Casimir inequalities for the spin-(½, ½, 3/2, ½, ½) Heisenberg kagome strip

Each cell n ∈ ℤ has spins aₙ, bₙ, cₙ, dₙ and fₙ of lengths ½, ½, 3/2, ½ and ½ (ħ = 1), and

H = Σₙ [4 (aₙ·cₙ + bₙ·cₙ + cₙ·dₙ + cₙ·fₙ) + aₙ·dₙ + bₙ·fₙ + 2 (dₙ·aₙ₊₁ + fₙ·bₙ₊₁)].

Bound the ground-state energy per cell, e, in exact rationals by adding angular momenta.

Bounds and percentage ranges are rounded outwards (lower ends down, upper ends up). The gap and percentages come from the printed bounds.

Averaged over n, let x = ⟨aₙ·cₙ + bₙ·cₙ + cₙ·dₙ + cₙ·fₙ⟩/4, y = ⟨aₙ·dₙ + bₙ·fₙ⟩/2 and z = ⟨dₙ·aₙ₊₁ + fₙ·bₙ₊₁⟩/2, so that e = 16x + 2y + 4z. A block here is two groups of spins, with one coupling inside each and one between them. The pairs in a group of total length A add up to [A(A + 1) − Σs(s + 1)]/2, and groups of lengths A ≥ B have a scalar product in [−B(A + 1), AB]. A block's lowest level, averaged over its images under the lattice's symmetries, is a linear inequality on the means, and a linear program combines these.

Single bonds give x ≥ −5/4, y ≥ −3/4 and z ≥ −3/4, so e ≥ −20 − 3/2 − 3 = −49/2 = −24.5.

Blocks of three spins:
- (a₁ + c₁ + d₁)² ≥ 3/4 (spin ½ or more) puts its three pairs' sum at or above (3/4 − 2×3/4 − 15/4)/2, so 2x + y ≥ −9/4 (the last optimum had −13/4).
- d₁·(c₁ + a₂) ≥ −½×(2 + 1), so x + z ≥ −3/2 (was −2).
Then e = 8x + 2(2x + y) + 4(x + z) ≥ −10 − 9/2 − 6 = −41/2 = −20.5. An optimal point is x = −5/4, y = 1/4, z = −1/4. Such blocks of four gain nothing in x, y and z alone.

Blocks of up to five spins:
- c₁·(a₁ + b₁ + d₁ + f₁) ≥ −3/2×(2 + 1), so x ≥ −9/8 (was −5/4).
- With a₁ + d₁ of length 0 or 1, 2 c₁·(a₁ + d₁) + 5 a₁·d₁ is at least 0 − 15/4 = −15/4 or −5 + 5/4 = −15/4, so 4x + 5y ≥ −15/4.
Then e = (52/5)x + (2/5)(4x + 5y) + 4(x + z) ≥ −117/10 − 3/2 − 6 = −96/5 = −19.2. An optimal point is x = −9/8, y = 3/20, z = −3/8. Such blocks of six gain nothing in x, y and z alone.

Bring in the uncoupled p = ⟨aₙ·bₙ + dₙ·fₙ⟩/2 and q = ⟨aₙ·fₙ + bₙ·dₙ⟩/2, which must cancel in the end:
- With c₁ + d₁ + f₁ of length ½, 3/2 or 5/2, (a₁ + b₁)·(c₁ + d₁ + f₁) + c₁·d₁ + c₁·f₁ + d₁·f₁ is at least −1 − 9/4 = −13/4, −5/2 − 3/4 = −13/4 or −7/2 + 7/4 = −7/4, so 4x + 2y + p + 2q ≥ −13/4.
- With b₁ + c₁ + d₁ of length ½, 3/2 or 5/2, (a₁ + f₁)·(b₁ + c₁ + d₁) + b₁·c₁ + b₁·d₁ + c₁·d₁ is at least −1 − 9/4 = −13/4, −5/2 − 3/4 = −13/4 or −7/2 + 7/4 = −7/4, so 4x + 2y + 2p + q ≥ −13/4.
- With a₁ + d₁ of length 0 or 1, −2 b₁·(a₁ + d₁) + a₁·d₁ is at least 0 − 3/4 = −3/4 or −1 + 1/4 = −3/4, so y − 2p − 2q ≥ −3/4.
Then e = (100/11)x + (4/11)(4x + 2y + p + 2q) + (4/11)(4x + 2y + 2p + q) + 4(x + z) + (6/11)(y − 2p − 2q) ≥ −225/22 − 13/11 − 13/11 − 6 − 9/22 = −19. An optimal point is x = −9/8, y = 1/4, z = −3/8, p = 1/4, q = 1/4.

All two-group blocks of up to six among seven consecutive spins (ordered a₁, b₁, c₁, d₁, f₁, a₂, …), with 12 unknowns, stay at −19. The uncoupled p and q were picked with hindsight, by trying subsets of the means in this program's certificate.

From above, take products of blocks in which two groups at full length are coupled to their least total spin. The projection theorem gives the moments, and a bond between blocks has their product. Periods of 1 and 2 cells were searched.
- Single spins, repeated every two cells: point a₁, b₁, d₁, f₁, c₂ up and c₁, a₂, b₂, d₂, f₂ down. Then x = −3/4, y = 1/4 and z = −1/4, so e ≤ −25/2 = −12.5.
- Pairs, repeated every two cells: couple c₁ with d₁ to total spin 1, pointing down, so that ⟨c₁·d₁⟩ = −5/4, ⟨cᶻ₁⟩ = −5/4 and ⟨dᶻ₁⟩ = 1/4; likewise c₂ with a₂, pointing up; point a₁, b₁, f₁ up and b₂, d₂, f₂ down. Then x = (−6×5/8 − 2×5/4)/8 = −25/32, y = (2×1/8 + 2×1/4)/4 = 3/16 and z = (−1/16 − 3×1/4)/4 = −13/64, so e ≤ −207/16 = −12.9375.
- Up to five spins, repeated every two cells: couple a₁ + b₁ + d₁ + f₁ (spin 2) with c₁ to total spin ½, pointing up, so that, for example, ⟨a₁·c₁⟩ = −9/8, ⟨aᶻ₁⟩ = 1/4 and ⟨cᶻ₁⟩ = −1/2; likewise a₂ + b₂ + d₂ + f₂ with c₂, pointing down. Then x = −9/8, y = 1/4 and z = −1/16, so e ≤ −71/4 = −17.75.

Numerically, weighted clusters of 11 spins certify e ≥ −18.316 (0.2 s for the best cluster tried), and a matrix-product state of bond dimension 32 certifies e ≤ −18.117 (2 s). The gap between the rational bounds −19 and −71/4 is 1.25, about 6.9% of |e| ≈ 18.117. By the numerical bounds, the rational lower bound's own error is 54 to 71% of that gap.

The matrix-product state has x = −1.1134, y = 0.2443, z = −0.1979, p = 0.2473 and q = 0.2443 (uncertified). Its excess over −19 is the sum of each inequality's slack times its multiplier:

inequality | slack | multiplier | product
x ≥ −9/8 | 0.0116 | 100/11 | 0.1055
4x + 2y + p + 2q ≥ −13/4 | 0.0209 | 4/11 | 0.0076
4x + 2y + 2p + q ≥ −13/4 | 0.0239 | 4/11 | 0.0087
x + z ≥ −3/2 | 0.1887 | 4 | 0.7548
y − 2p − 2q ≥ −3/4 | 0.0111 | 6/11 | 0.0061

These products, from the rounded means, add up to 0.8827.

With coupling J on the z bonds, e = 16x + 2y + 2Jz. Leaving out the uncoupled pairs, the inequalities above give:

J | optimal x, y, z | e ≥
0 to 36/5 | −9/8, 3/20, −3/8 | −177/10 − (3/4)J
36/5 to 16 | −3/4, −3/20, −3/4 | −123/10 − (3/2)J